Bose–Bose mixture on the simple cubic lattice at filling 1/2 + 1/2

Each site of the infinite simple cubic lattice holds any number of bosons a and b, with n = n_a + n_b. A site has 6 neighbours.
H = −Σ_⟨ij⟩ K_ij + Σ u_i, with K_ij = a_i†a_j + b_i†b_j + h.c. and u = 5n_a(n_a − 1) + 10n_b(n_b − 1) − 5n_a n_b.
Bound e, the lowest energy per site at mean density ⟨n_a⟩ = 1/2 and ⟨n_b⟩ = 1/2.

Bounds and percentage ranges are rounded outwards (lower ends down, upper ends up). Gaps and other percentages come from the printed numbers.

Anderson's bound writes H as a sum of overlapping cluster Hamiltonians h, each at least its lowest level. A chemical potential handles the density: replacing u by v = u + 5n_a + 4n_b shifts e by 4.5. Each h conserves N = Σ n, so small N can be diagonalized (levels at or near the minimum are rounded down, to certified floors). For the tail of large N, h is bounded by a sum of one-site floors, since ±K_ij ≤ n_i + n_j, and minimizing over the composition gives u ≥ (35/16)n² − 5n_a − 10n_b. Of the coefficients of n_a and n_b, the lower is used for n.
A bond has h = −K₁₂ + (1/6)(v₁ + v₂). On |a, b⟩, |ab, 0⟩ (symmetrized) it is [3/2, −2; −2, 2/3]. For N = 0…5 the lowest levels, with their (N_a, N_b), are 0, −0.333 (0, 1), −0.9597 (1, 1), −0.877 (2, 1), −0.959 (2, 2), −0.478 (3, 2), and none is below 0.803 from there to N = 10. For whole n the floor is (35/96)n² − 2n ≥ 2n − 1045/96 on each end, so h ≥ 2N − 1045/48, which is at least 0.2291 from N = 11 on. So e ≥ −4.5 + 3 × (−0.9597) ≥ −7.380.

Trial states bound e from above. The best Gutzwiller product of one-site states that was found has probabilities P(0), P(1), … ≈ 0.334, 0.380, 0.242, 0.041, 0.003, <0.001, … with |⟨a⟩| = 0.67 and |⟨b⟩| = 0.62. From its unrounded amplitudes, on-site energy −0.659 and hopping −4.963 give e ≤ −5.622. Products of clusters of 2 sites, holding 1/6 of the bonds, give −5.637.

In the table, a cluster's bonds first have equal weights within a class, each with its share of its ends. Then each u, n_a, n_b and bond gets its own weight. The chemical potential is optimized for every entry. Sectors up to the listed N are certified one by one, on symmetric states, which hold the lowest level by Perron–Frobenius. Gaps from the reweighted bounds to −5.637 are relative to T = 4.97, the size of the hopping energy in the cluster product.
clusters | sites | N ≤ | states in the largest sector | e ≥ (equal) | e ≥ (reweighted) | gap | seconds
bonds | 2 | 18 | 50 | −7.379 | −7.379 | 35% | 0.5
pairs of adjacent bonds | 3 | 17 | 1250 | −6.594 | −6.582 | 19% | 4
4-rings | 4 | 22 | 17003 | −6.452 | −6.452 | 16% | 34

At the optimum the 4-site cluster has N = 4, and P(n) ≈ 0.320, 0.386, 0.268, 0.025, 0.001, <0.001, …, against 0.334, 0.380, 0.243, 0.040, 0.003, <0.001, … in the cluster product. Thus −6.452 ≤ e ≤ −5.637, and the Gutzwiller bound is too high by 0.30% to 17% of T.

With the hopping scaled by s, using reweighted bonds:
s | e ≥ | Gutzwiller e ≤
1/4 | −3.203 | −2.566
1/2 | −4.501 | −3.350
3/4 | −5.921 | −4.424
5/4 | −8.854 | −6.895
3/2 | −10.337 | −8.216
2 | −13.315 | −10.951
As e is concave in s, the true hopping energy at s = 1 is at least (−13.315 + 5.637)/1 = −7.678 and at most (−5.637 + 3.203)/0.75 < −3.245.